A two-dimensional donor in a disc with a harmonic potential: hypervirial bounds

In effective atomic units, H = −½∇² − 1/r + ½r² acts in the 2D continuum region r < 1, with ψ = 0 at r = 1. States go as e^(imφ). Use moments of the density to locate E, the second level with m = −1, and its force on the wall at r = R = 1, meaning −∂E/∂R at fixed potential. Levels are counted within that sector.

Bounds, including intermediate ones, are rounded outwards (lower ones down, upper ones up). Gaps come from the printed numbers.

With r = x and e = 2E, u = √r × (radial function) obeys −u″ + Qu = eu, where Q = (3/4)/x² − 2/x + x². Let ∫u² dx = 1 and w = u′(1)². For g(0) = 0, the commutator with g∂ + ∂g gives ⟨Dg⟩ = g(1)w, where Dg = ½g‴ + 2(e − Q)g′ − Q′g. So
  g = x: w = 2e + 2⟨1/x⟩ − 4⟨x²⟩
  g = x²: w = 4e⟨x⟩ − (3/2)⟨1/x⟩ + 6 − 6⟨x³⟩
  g = x³: w = 6e⟨x²⟩ + 10⟨x⟩ − 8⟨x⁴⟩
  g = x⁴: w = 8e⟨x³⟩ + (15/2)⟨x⟩ + 14⟨x²⟩ − 10⟨x⁵⟩
  g = x⁵: w = 10e⟨x⁴⟩ + 24⟨x²⟩ + 18⟨x³⟩ − 12⟨x⁶⟩
  g = x⁶: w = 12e⟨x⁵⟩ + (105/2)⟨x³⟩ + 22⟨x⁴⟩ − 14⟨x⁷⟩
  g = x⁷: w = 14e⟨x⁶⟩ + 96⟨x⁴⟩ + 26⟨x⁵⟩ − 16⟨x⁸⟩
  g = x⁸: w = 16e⟨x⁷⟩ + (315/2)⟨x⁵⟩ + 30⟨x⁶⟩ − 18⟨x⁹⟩
If Dg > 0 inside and g(1) ≤ 0, the two sides have opposite signs, so no level has that e. Dg is linear in e, so checking two energies excludes all between. The windows below are placed knowing the levels, from local-energy bounds.

g = x − 123x³ + 562x⁴ − 950x⁵ + 699x⁶ − 189x⁷ has g(1) = 0 and
  x·Dg = e(2x − 738x³ + 4496x⁴ − 9500x⁵ + 8388x⁶ − 2646x⁷) + 2 + 2985x² − 14936x³ + (39195/2)x⁴ − 1782x⁵ − 10534x⁶ + 11400x⁷ − 9786x⁸ + 3024x⁹.
At e = 19 that is 2 + 38x + 2985x² − 28958x³ + (210043/2)x⁴ − 182282x⁵ + 148838x⁶ − 38874x⁷ − 9786x⁸ + 3024x⁹, which stays above 1.9 on 0 < x < 1, coming closest near x = 0.
At e = 26 that is 2 + 52x + 2985x² − 34124x³ + (272987/2)x⁴ − 248782x⁵ + 207554x⁶ − 57396x⁷ − 9786x⁸ + 3024x⁹, which stays above 0.3 on 0 < x < 1, coming closest near x = 0.75.
This excludes 19 ≤ e ≤ 26.

g = x − 6x² + 62x³ − 714x⁴ + 3093x⁵ − 6301x⁶ + 6649x⁷ − 3537x⁸ + 753x⁹ has g(1) = 0 and
  x·Dg = e(2x − 24x² + 372x³ − 5712x⁴ + 30930x⁵ − 75612x⁶ + 93086x⁷ − 56592x⁸ + 13554x⁹) + 11 − 36x − 4735x² + 64232x³ − (550185/2)x⁴ + 499186x⁵ − (754127/2)x⁶ + 37494x⁷ + 113816x⁸ − 106384x⁹ + 63666x¹⁰ − 15060x¹¹.
At e = 28 that is 11 + 20x − 5407x² + 74648x³ − (870057/2)x⁴ + 1365226x⁵ − (4988399/2)x⁶ + 2643902x⁷ − 1470760x⁸ + 273128x⁹ + 63666x¹⁰ − 15060x¹¹, which stays above 0.97 on 0 < x < 1, coming closest near x = 0.51.
At e = 38 that is 11 + 40x − 5647x² + 78368x³ − (984297/2)x⁴ + 1674526x⁵ − (6500639/2)x⁶ + 3574762x⁷ − 2036680x⁸ + 408668x⁹ + 63666x¹⁰ − 15060x¹¹, which stays above 0.3 on 0 < x < 1, coming closest near x = 0.28.
This excludes 28 ≤ e ≤ 38.

Local-energy bounds show that the second level is the only one between e = 38 and 71, with the next Δ ≈ 53.6 higher. For each degree of g, linear programs extend chains of excluded windows inwards from those two values until the steps become small, each aimed part of the way to the known level and checked exactly. On what is left, any g with g(1) = 1 puts w between the extremes of Dg.
degree | new windows | e ≥ | e ≤ | gap/Δ | w ≥ | w ≤ | seconds
4 | 0 | 38 | 71 | 0.62 | – | – | 0.05
6 | 0 | 38 | 71 | 0.62 | – | – | 0.07
8 | 0 | 38 | 71 | 0.62 | – | – | 0.09
10 | 4 | 41 | 71 | 0.56 | – | – | 0.2
12 | 16 | 43.5 | 45.1 | 0.030 | 91.0 | 94.1 | 0.7
14 | 11 | 44.19 | 44.35 | 0.0030 | 92.40 | 92.71 | 0.6
16 | 13 | 44.221 | 44.253 | 6.0e-4 | 92.470 | 92.527 | 0.9
The best of these give 22.110 ≤ E ≤ 22.127, and the force w/(2R³) = w/2 lies between 46.235 and 46.264.

The eigenfunction has e ≈ 44.25, ⟨1/x⟩ ≈ 2.680, ⟨x⟩ ≈ 0.5197 and ⟨x²⟩ ≈ 0.3345 (uncertified), so the first relation reads w ≈ 88.50 + 5.36 − 1.34 ≈ 92.5.